Ground-state bootstrap of a Kerr oscillator and one linear mode with two-photon driving

Bosonic modes a and b have, with no cut-off on the number of quanta,
  H = a†²a² − a†a + 2(a†² + a²) + 2b†b + 2(a†b + b†a).
Bound its lowest eigenvalue E₀ on both sides.

Bounds are rounded outwards (lower ones down, upper ones up). Widths and growth factors come from the printed numbers, and keep two significant digits.

Means are taken in a ground state, averaged over (a, b) → (−a, −b) and complex conjugation, so they are real. The equations of motion are
  [a, H] = 2a†a² + 4a† − a + 2b
  [b, H] = 2a + 2b
Stationarity, ⟨[O, H]⟩ = 0, gives
  O = a²: 4⟨a†a³⟩ + 8⟨a†a⟩ + 4⟨ab⟩ + 4 = 0
  O = a†b: −2⟨a†b†a²⟩ + 2⟨a†a⟩ − 4⟨ab⟩ + 3⟨b†a⟩ − 2⟨b†b⟩ = 0
  O = ab: 2⟨a†a²b⟩ + 2⟨a²⟩ + ⟨ab⟩ + 4⟨b†a⟩ + 2⟨b²⟩ = 0
  O = b²: 4⟨ab⟩ + 4⟨b²⟩ = 0
No operator lowers the ground energy, so ⟨O†[H, O]⟩ ≥ 0:
  O = a: −2⟨a†²a²⟩ − 4⟨a²⟩ + ⟨a†a⟩ − 2⟨b†a⟩ ≥ 0
  O = a†: 2⟨a†²a²⟩ + 4⟨a²⟩ + 3⟨a†a⟩ + 2⟨b†a⟩ − 1 ≥ 0
  O = b: −2⟨b†a⟩ − 2⟨b†b⟩ ≥ 0
  O = b†: 2⟨b†a⟩ + 2⟨b†b⟩ + 2 ≥ 0
  O = a†a: −8⟨a²⟩ − 2⟨b†a⟩ ≥ 0
  O = a†b: 2⟨a†²b†a²b⟩ − 2⟨a†b†a²⟩ + 4⟨b†a²b⟩ + ⟨a†b†ab⟩ + 2⟨b†²ab⟩ − 2⟨b†a⟩ − 3⟨b†b⟩ ≥ 0

For a short certificate, H equals −12.75 + Σ v†Gv, where the positive pivots of G's Gaussian elimination show that it is a sum of squares:
  v = (a², a†a, a†², 1), G = [0.43451, −0.1599, 0, 2.073; −0.1599, 0.5085, 0.1599, −1.86873; 0, 0.1599, 0.05699, −0.3928; 2.073, −1.86873, −0.3928, 12.63602], pivots ≈ 0.43, 0.45, 1.3×10⁻⁴, 0.025
    v†Gv = a†²a² + 2(a†² + a²) − 3.001a†a + 12.75
  v = (b, a), G = [2, 2; 2, 2.001], pivots ≈ 2.0, 0.0010
    v†Gv = 2.001a†a + 2(a†b + b†a) + 2b†b
So E₀ ≥ −12.75.

By themselves, squares O†O with O above weight 2 add nothing, since their leading terms can't cancel. They count in the rows that impose both ⟨O†O⟩ ≥ 0 and ⟨O†[H, O]⟩ ≥ 0. The weights are 1 for a and 2 for b. The table has the least and greatest ⟨H⟩ that the constraints allow, for all O up to a weight, from exactly checked semidefinite duals. The width between them is relative to 0.203, the best upper bound's gain over the best coherent state, whose energy is about −12.25.

constraints | free moments | lower | upper | width | seconds
squares only | 9 | −12.720 | none | — | 0.02
both, weight 2 | 9 | −12.720 | −4.392 | 41 | 0.05
both, weight 3 | 20 | −12.497 | −11.088 | 6.9 | 0.09
both, weight 4 | 35 | −12.45344 | −12.4521 | 0.0066 | 0.3
both, weight 5 | 58 | −12.4532848 | −12.45328175 | 1.5×10⁻⁵ | 1
both, weight 6 | 86 | −12.453282528 | −12.45328196 | 2.8×10⁻⁶ | 6
both, weight 7 | 125 | −12.453282435 | −12.45328196 | 2.3×10⁻⁶ | 29
both, weight 8 | 170 | −12.453282434 | −12.45328199 | 2.2×10⁻⁶ | 100

A trial state with 30 oscillator states a mode gives E₀ ≤ −12.453282433. With constraints left out at weight 4, each bound's distance from the opposite end of the best interval, [−12.453282434, −12.453282433], grows by the factor in brackets:

restriction | lower | upper
O above weight 2 only annihilates | −12.520 (×420) | −11.218 (×1000)
O above weight 2 has at most one creation operator | −12.4568 (×22) | −12.435 (×15)
no O above weight 2 mixes modes | −12.468 (×93) | −12.010 (×370)
⟨O†[H, O]⟩ ≥ 0 only to weight 3, stationarity kept | −12.4560 (×17) | −12.395 (×49)
⟨O†O⟩ only to weight 3 | −12.4627 (×60) | −12.332 (×100)

With ⟨H⟩ at most the trial state's energy, the constraints bound other means, beside uncertified values.

mean of | certified at weight 4 | an optimum with squares only
a†a | [3.61665, 3.61744] | 3.67
b†b | [3.5948, 3.5974] | 3.67
a†²a² | [12.2190, 12.2234] | 11.97
a†² + a² | [−6.9266, −6.9254] | −6.84
a†b + b†a | [−7.2007, −7.1971] | −7.35
a†b† + ab | [7.1433, 7.1455] | 6.84
a†b†ab | [12.8591, 12.8672] | not fixed

The best coherent state, rounded to a = 1.9i and b = −1.9i, gives E₀ ≤ −12.237.